A renormalized lower bound for the spin-½ XXZ chain

Each site n ∈ ℤ has a spin Sₙ of length ½ (ħ = 1), and

H = Σₙ [SˣₙSˣₙ₊₁ + SʸₙSʸₙ₊₁ + 3 SᶻₙSᶻₙ₊₁].

Bound the ground-state energy per site, e, by consistent marginals that a matrix-product tensor compresses.

Bounds are rounded outwards (lower ones down, upper ones up). Gaps come from the printed numbers.

Turning every second spin by π about y makes the summand −SˣₙSˣₙ₊₁ + SʸₙSʸₙ₊₁ − 3 SᶻₙSᶻₙ₊₁, and all below is in that frame. Take the matrix-product state with A(↑) = [[0, 2], [2, 0]] and A(↓) = [[5, 0], [0, 0]]. On the entries 11, 12, 22 of a symmetric M, its transfer map M → ΣAMAᵀ is [[25, 0, 4], [0, 4, 0], [4, 0, 0]], with leading eigenvalue (25 + √689)/2 ≈ 25.62. Contracting with the fixed point [[0.865, 0], [0, 0.135]] (shown rounded) on both sides gives ⟨SˣₙSˣₙ₊₁⟩ = 0.0743, ⟨SʸₙSʸₙ₊₁⟩ = −0.0743 and ⟨SᶻₙSᶻₙ₊₁⟩ = 0.2268, so e ≤ −0.8290. Bond dimension χ = 32 gives e ≤ −0.83102. The best product state found has −0.75000, which puts the correlation energy at about 0.08102. Gaps to −0.83102, in brackets below, are fractions of that.

Minimizing the energy over density matrices of a window whose left and right marginals agree gives e ≥ −1.25001 on 2 sites (517%), −0.891 on 3 (74%), −0.891 on 4 (74%), −0.850 on 5 (23%), −0.850 on 6 (23%), −0.8381 on 7 (8.7%) and −0.8381 on 8 (8.7%), the last in 16 s.

Beyond six sites, keep only ω = (1⊗W⊗1)ρ(1⊗W⊗1)ᵀ, of side 4χ², where W sends the inner spins to the product of their matrices: ↑↑ → [[4, 0], [0, 4]], ↑↓ → [[0, 0], [10, 0]], ↓↑ → [[0, 10], [0, 0]], ↓↓ → [[25, 0], [0, 0]], and so on. If R and L multiply in one more spin's matrix on the right and on the left, the next length's ω′ ⪰ 0 has tr_right ω′ = (1⊗R)ω(1⊗R)ᵀ and tr_left ω′ = (L⊗1)ω(L⊗1)ᵀ. The state is also averaged over the rotation by π about z and the rotation by π about x, which the six-site ρ must respect. The true state meets all these conditions whatever the tensor, so each entry below is a lower bound on e. A column ends when it stalls, closes the gap or grows costly.

sites | side of ρ | the tensor above | a χ = 3 tensor with energy −0.83084 | a χ = 4 tensor with energy −0.83096
8 | 256 | −0.8381 (8.7%), 0.2 s | −0.8381 (8.7%), 0.5 s | −0.8381 (8.7%), 3 s
12 | 4096 | −0.8358 (5.9%), 0.4 s | −0.8326 (2.0%), 2 s | −0.8325 (1.8%), 14 s
16 | 65536 | −0.8358 (5.9%), 0.5 s | −0.83173 (0.88%), 3 s | −0.83147 (0.56%), 26 s
24 | 2²⁴ | not run | −0.83154 (0.64%), 5 s | −0.83126 (0.30%), 46 s
32 | 2³² | not run | −0.83154 (0.64%), 8 s | not run

Compression leaves a gap of 0.00024 at best in this table, 30 times smaller than the 0.00708 of eight full sites. A random χ = 2 tensor gives −0.8342 (3.9%) on 12 sites, which beats the tensor above there. Altogether −0.83126 ≤ e ≤ −0.83102. The lower bound comes from the table's entry for 24 sites and χ = 4, and the upper from the state with χ = 32, by separate certificates that are not printed.

uncertified mean, in the turned frame | optimum on 24 sites, χ = 4 | a trial state of large χ
SˣₙSˣₙ₊₁ | 0.0794 | 0.0787
SʸₙSʸₙ₊₁ | −0.0794 | −0.0787
SᶻₙSᶻₙ₊₁ | 0.2242 | 0.2245